A ground-state bootstrap for a spin-½ chain with XXX, YIY, YY and Z terms

Each site n ∈ ℤ has a spin ½, with Pauli matrices Xₙ, Yₙ, Zₙ, and

H = Σₙ [−XₙXₙ₊₁Xₙ₊₂ + 1.5 YₙYₙ₊₂ − 0.5 YₙYₙ₊₁ − 2 Zₙ].

Without a trial state, bound ⟨YₙYₙ₊₂⟩ and the energy per site, e, in every translation-invariant ground state.

Bounds are rounded outwards (lower ones down, upper ones up). Widths and percentages come from the printed bounds.

A ground state is stationary and no local operator A can lower its energy, so ⟨[H, A]⟩ = 0 and ⟨A†[H, A]⟩ ≥ 0. Here

[H, Xₙ] = 2i(−2Yₙ + 0.5Yₙ₋₁Zₙ + 0.5ZₙYₙ₊₁ − 1.5Yₙ₋₂Zₙ − 1.5ZₙYₙ₊₂),
[H, Yₙ] = 2i(2Xₙ − Xₙ₋₂Xₙ₋₁Zₙ − Xₙ₋₁ZₙXₙ₊₁ − ZₙXₙ₊₁Xₙ₊₂),
[H, Zₙ] = 2i(−0.5Yₙ₋₁Xₙ − 0.5XₙYₙ₊₁ + 1.5Yₙ₋₂Xₙ + 1.5XₙYₙ₊₂ + Xₙ₋₂Xₙ₋₁Yₙ + Xₙ₋₁YₙXₙ₊₁ + YₙXₙ₊₁Xₙ₊₂).

A semidefinite program over locally translation-invariant density matrices on four spins gives only ⟨YₙYₙ₊₂⟩ ≥ −1. Each line adds one equation, or the real part of one inequality, rescaled and with its strings translated to the origin. It was picked for its gain and brevity, from up to 12 violated ones tried at that step. Its value at the previous optimum and the program's new bound follow. Any last steps that gained almost nothing are left out.
- A = X₁ + 2iY₁: ⟨10Z₁ + Y₁Y₂ − 3Y₁Y₃ + 12X₁X₂X₃⟩ ≥ 8 (was 3.00), and now ⟨YₙYₙ₊₂⟩ ≥ −0.943.
- A = Y₁: ⟨2X₁ − X₁X₂Z₃ − X₁Z₂X₃ − Z₁X₂X₃⟩ = 0 (was 0.30), and now ⟨YₙYₙ₊₂⟩ ≥ −0.937.
- A = X₁Y₂ + Y₁X₂ + 2iY₁Y₂: ⟨32Z₁ − X₁X₂ + 2Y₁Y₂ − 16Z₁Z₂ − 6Y₁Y₃ + 14X₁X₂X₃ − 2X₁Y₂Y₃ − 2Y₁Y₂X₃ − 4X₁X₂X₃Z₄ − 4Z₁X₂X₃X₄⟩ ≥ 16 (was 12.85), and now ⟨YₙYₙ₊₂⟩ ≥ −0.933.

Starting afresh from ⟨YₙYₙ₊₂⟩ ≤ 1:
- A = Z₁Z₂: ⟨Y₁Y₂ − 6Y₁Y₃ + 2X₁X₂X₃⟩ ≥ 0 (was −6.00), and now ⟨YₙYₙ₊₂⟩ ≤ 0.368.
- A = 3X₁X₂ − Z₁Z₂: ⟨18Z₁ − 4Y₁Y₂ − 27Y₁Y₃ − 9Y₁Y₄ + X₁X₂X₃⟩ ≥ 0 (was −13.62), and now ⟨YₙYₙ₊₂⟩ ≤ 0.295.
- A = 2X₁ + iY₁: ⟨10Z₁ + 4Y₁Y₂ − 12Y₁Y₃ + 3X₁X₂X₃⟩ ≥ 8 (was 3.75), and now ⟨YₙYₙ₊₂⟩ ≤ 0.190.
- A = X₁X₂ + Y₁Y₂ − Z₁Z₂: ⟨2Y₁Y₂ + 5Y₁Y₃ + 3Y₁Y₄ − 2X₁X₂X₃ − X₁X₂X₄ − X₁X₃X₄⟩ ≤ 0 (was 1.09), and now ⟨YₙYₙ₊₂⟩ ≤ 0.172.

Starting afresh from e ≤ 2.708:
- A = X₁X₂ + 2iY₁X₂ − Y₁Y₂: ⟨32Z₁ + 5Y₁Y₂ − 16Z₁Z₂ − 18Y₁Y₃ + 14X₁X₂X₃ + 6Y₁Z₂Y₃ − 2Z₁Y₂Y₃ + 6Z₁Y₂Y₄ − 4X₁X₂X₃Z₄⟩ ≥ 16 (was −51.43), and now e ≤ 0.346.
- A = 2X₂ + 2iY₂ + Z₁X₂: ⟨10Z₁ + 5Y₁Y₂ + 8Z₁Z₂ − 18Y₁Y₃ + 15X₁X₂X₃ + 4X₁Y₂Y₃ + 4Y₁Y₂X₃ − 6Y₁Z₂Y₃ + 2Z₁Y₂Y₃ − 6Z₁Y₂Y₄⟩ ≥ 16 (was −18.19), and now e ≤ −0.825.
- A = X₁ + iY₁: ⟨4Z₁ + Y₁Y₂ − 3Y₁Y₃ + 3X₁X₂X₃⟩ ≥ 4 (was 2.40), and now e ≤ −1.519.

The state may be averaged over complex conjugation and over the Pauli strings that commute with H, which settles many equations. With the remaining ones that fit the window (for single strings A within it), and the inequalities of all A on k adjacent spins, the bounds are as follows. Widths are those of e, relative to the estimate |e| ≈ 2.37832 from the trial state below.

spins | k | equations | ⟨YₙYₙ₊₂⟩ | e | width / |e| | time
3 | 1 | 1 | −1 to 0.220 | −2.777 to −1.552 | 52% | 0.05 s
4 | 2 | 5 | −0.875 to 0.046 | −2.627 to −1.722 | 38% | 0.1 s
5 | 3 | 22 | −0.661 to −0.148 | −2.4376 to −2.085 | 15% | 2 s
6 | 3 | 92 | −0.631 to −0.174 | −2.410 to −2.105 | 13% | 27 s

A matrix-product state of bond dimension 32 has ⟨YₙYₙ₊₂⟩ = −0.3807 and proves e ≤ −2.37832. On five spins:

conditions | ⟨YₙYₙ₊₂⟩
equations only | −0.873 to 0.874
equations, k = 1 | −0.774 to −0.011
equations, k = 2 | −0.743 to −0.059
equations, k = 3 | −0.661 to −0.148
e ≤ −2.37832 only | −0.659 to −0.226
equations, k = 3, e ≤ −2.37832 | −0.574 to −0.291

On five spins positivity alone gives e ≥ −2.4413, and commutators raise that to −2.4376, closing about 6% of its gap to −2.37832. Without a trial state, the best bounds are −0.631 ≤ ⟨YₙYₙ₊₂⟩ ≤ −0.174 and −2.410 ≤ e ≤ −2.105. They come from the first table's row for six spins. The programs' certificates are not printed.